Relaxation rate of a facilitated spin chain with additive rates

In equilibrium the sites of an infinite chain independently hold 0 or 1, with probabilities 1/5 and 4/5. Site i is redrawn at a rate equal to the number of the sets {i − 1, i + 1}, {i + 1, i + 3} and {i + 2, i + 3} that hold only 1's. Bound the generator's gap Δ.

All bounds are rounded outwards (lower ones down, upper ones up). The percentage width comes from the printed bounds, as does the percentage after “at least”, which is rounded down.

Minus the generator is H = Σhᵢ, where hᵢ = g(1 − average over site i), and the rate g depends on the context, which is written with a dot for that site. A site with 111 on its right is always mobile, so that string can spread to free any site, and only constants are invariant.

On 2 free sites (in parentheses) between fixed ones, the slowest blocks of H are
0(00,01,10,11)011: [[4,−4,0,0], [−1,5,0,−4], [0,0,4,−4], [0,−1,−1,2]]/5, characteristic polynomial x(x − 1)(5x² − 10x + 4), eigenvalues 0, (5 − √5)/5, 1, (5 + √5)/5
0(00,01)101 (and 4 more with this spectrum): [[4,−4], [−1,1]]/5, eigenvalues 0, 1
0(00,01,10,11)110 (and 1 more with this spectrum): [[4,0,−4,0], [0,8,0,−8], [−1,0,5,−4], [0,−2,−1,3]]/5, characteristic polynomial x(25x³ − 100x² + 119x − 40), eigenvalues 0, 0.571, 1.34, 2.09
1(00,01,10,11)011: [[4,−4,0,0], [−1,9,0,−8], [0,0,4,−4], [0,−2,−1,3]]/5, characteristic polynomial x(x − 1)(5x² − 15x + 8), eigenvalues 0, (15 − √65)/10, 1, (15 + √65)/10
1(00,01,10,11)110: [[4,0,−4,0], [0,12,0,−12], [−1,0,5,−4], [0,−3,−1,4]]/5, characteristic polynomial x(25x³ − 125x² + 168x − 60), eigenvalues 0, 0.574, 1.36, 3.06
1(01,10,11)100: [[4,0,−4], [0,4,−4], [−1,−1,2]]/5, eigenvalues 0, 4/5, 6/5

On 3 free sites, the slowest blocks of H are
0(000,001,010,011,100,101,110,111)101: [[4,−4,0,0,0,0,0,0], [−1,5,0,0,0,−4,0,0], [0,0,12,−8,0,0,−4,0], [0,0,−2,10,0,0,0,−8], [0,0,0,0,4,−4,0,0], [0,−1,0,0,−1,6,0,−4], [0,0,−1,0,0,0,9,−8], [0,0,0,−2,0,−1,−2,5]]/5, eigenvalues 0, 0.391, 0.635, 1.15, 1.61, …
1(000,001,010,011,100,101,110,111)011: [[4,−4,0,0,0,0,0,0], [−1,5,0,−4,0,0,0,0], [0,0,8,−4,0,0,−4,0], [0,−1,−1,6,0,0,0,−4], [0,0,0,0,4,−4,0,0], [0,0,0,0,−1,9,0,−8], [0,0,−1,0,0,0,5,−4], [0,0,0,−1,0,−2,−1,4]]/5, characteristic polynomial x(x − 1)²(x − 2)(125x⁴ − 625x³ + 1020x² − 632x + 128), eigenvalues 0, 0.421, 0.678, 1 (×2), 1.48, …
1(000,001,010,011,100,101,110,111)101: [[4,−4,0,0,0,0,0,0], [−1,5,0,0,0,−4,0,0], [0,0,16,−8,0,0,−8,0], [0,0,−2,14,0,0,0,−12], [0,0,0,0,4,−4,0,0], [0,−1,0,0,−1,6,0,−4], [0,0,−2,0,0,0,10,−8], [0,0,0,−3,0,−1,−2,6]]/5, eigenvalues 0, 0.393, 0.636, 1.15, 1.67, …

A short certificate, checked exactly, is M = 0.25{h₁,h₂} + 0.11{h₂,h₃} + 0.21{h₃,h₄} + 0.43{h₄,h₅} + 0.25{h₁,h₃} + 0.4{h₂,h₄} + 0.35{h₃,h₅} + 0.7{h₁,h₄} + 0.3{h₂,h₅} + {h₁,h₅} + ΣᵢΣ_P aᵢ(P) g(P) Pᵢ ≥ 0, where h = Σg(P) P, with one projector P for each context:
context | g | a₁, a₂, a₃, a₄, a₅ | g − Σa
0·011 | 1 | 0.1, 0.2, 0.12, 0.2, 0.13 | 0.25
0·101 | 1 | 0.25, −0.27, −0.05, 0.45, 0.37 | 0.25
0·111 | 2 | 0.9, 0.4, 0.3, 0.3, −0.15 | 0.25
1·011 | 1 | 0.1, 0.2, 0.1, 0.2, 0.15 | 0.25
1·100 | 1 | 0.01, 0.2, 0.2, 0.25, 0.09 | 0.25
1·101 | 2 | 0.4, −0.1, 0.2, 1.05, 0.2 | 0.25
1·110 | 1 | 0.02, 0.14, 0.04, 0.38, 0.17 | 0.25
1·111 | 3 | 0.5, 0.2, 0.1, 1.4, 0.55 | 0.25
The anticommutators have total weight 1 at each distance up to 4, as in H², and farther terms commute and have products ≥ 0. So the translates of M add up to at most H² − 0.25H, and Δ ≥ 0.25.

Upper bounds. A test function Σₓe^(ikx)uₓ gives Δ ≤ f/S, its Dirichlet form over its variance, per site. Below, [w] is 1 where the string w occurs and 0 elsewhere. For u = [000000] at k = 0, f sums probability × rate × |change|² over one direction of each move that contributes: 00000(1→0)011 64/1953125 × 1/5 × 4; 00000(1→0)101 64/1953125 × 1/5 × 1; 00000(1→0)111 256/1953125 × 2/5 × 1; 10000(1→0)011 256/1953125 × 1/5 × 1. S is the Fourier sum of the covariances at all distances, and both come from unrounded values. The best few distinct bounds from each length of string, with k the best multiple of π/2 or π/3 for each u:
u | mean | covariance at distance 0, 1, … | k | S | f | Δ ≤
[0] | 1/5 | 4/25 | 0 | 4/25 | 192/625 | 48/25
[00] | 1/25 | 24/625, 4/625 | 0 | 32/625 | 0.069632 | 34/25
[10] | 4/25 | 84/625, −16/625 | π | 116/625 | 0.3195 | 1.73
[000] | 1/125 | 124/15625, 24/15625, 4/15625 | 0 | 36/3125 | 1088/78125 | 272/225
[100] | 4/125 | 484/15625, −16/15625, −16/15625 | π/2 | 516/15625 | 768/15625 | 64/43
[0000] | 1/625 | 0.00160, 0.000317, 24/390625, 4/390625 | 0 | 928/390625 | 1088/390625 | 34/29
[00000] | 1/3125 | 0.000320, 0.0000639, 0.0000127, 2.46×10⁻⁶, … | 0 | 0.000479 | 0.000557 | 1.17
[000000] | 1/15625 | 0.0000640, 0.0000128, 2.56×10⁻⁶, 5.08×10⁻⁷, … | 0 | 23424/244140625 | 1088/9765625 | 425/366
Optimizing u on 2, 3, 7, 9 sites (2, 4, 64, 256 parameters, 0.4 s) gives Δ ≤ 1.29, 1.09, 0.737, 0.681 at k = 0.

Lower bounds. Let εₘ be the least nonzero level of m consecutive terms with the worst fixed boundary. Terms more than 3 apart commute, so their products are ≥ 0, and ‖h‖ ≤ 3. Squaring the block and adding its translates, as Knabe did, then gives Δ ≥ (mεₘ − 3² × 3)/(m − 3), which no length below makes positive. More flexibly, a semidefinite program makes Σᵢⱼhᵢhⱼ/(m − |i − j|) − γΣhᵢ/m + Y⊗1 − 1⊗Y ≥ 0 on the block, where Y acts on the excited states of m − 1 terms, within each class of strings that they connect. Over all translates Y cancels and only distant products are missing, so H² ≥ γH and Δ ≥ γ.
m | largest matrix | εₘ ≥ | that boundary | unknowns in Y | γ | seconds
4 | 16 | 0.2989 | 0…011 | 257 | 0.0975 | 0.2
5 | 32 | 0.3003 | 0…011 | 1224 | 0.479 | 1
6 | 64 | 0.2607 | 0…011 | 5136 | 0.518 | 24
7 | 128 | 0.3003 | 0…011 | – | not run | 0.1
8 | 256 | 0.3003 | 0…011 | – | not run | 0.5

What mattered at m = 5. Each version of that inequality is limited by a worst block state (uncertified), whose products at distance 0, 1, … add up to about the best γ, in units of its energy. With Y = 0 it has 57, 2, 2, 37, 2% of its energy on successive terms, whereas Y forces equal shares.
version | % of its energy in the leading contexts | products by distance | γ
Y = 0 | 0·111: 47, 1·111: 27, 0·011: 12, 0·101: 8, the rest: 6 | 2.019, −0.125, −0.136, −2.101, 0.013 | none
no products beyond distance 3 | 1·011: 44, 1·110: 28, 0·011: 12, 0·111: 8, the rest: 8 | 1.168, −0.283, −0.077, −0.519 | 0.288
full | 0·111: 28, 0·011: 27, 1·011: 13, 0·101: 12, the rest: 20 | 1.520, −0.141, −0.265, −0.712, 0.077 | 0.479

So 0.518 ≤ Δ ≤ 0.681, a width of 24% of the upper bound. The level ε₈ ≤ 0.3004, with ≈0, ≈0, ≈0, ≈0, 40, 23, 23, 14% of its energy on successive terms (averaged over its degenerate states), lies at least 42% below Δ: the ends put it inside the bulk gap.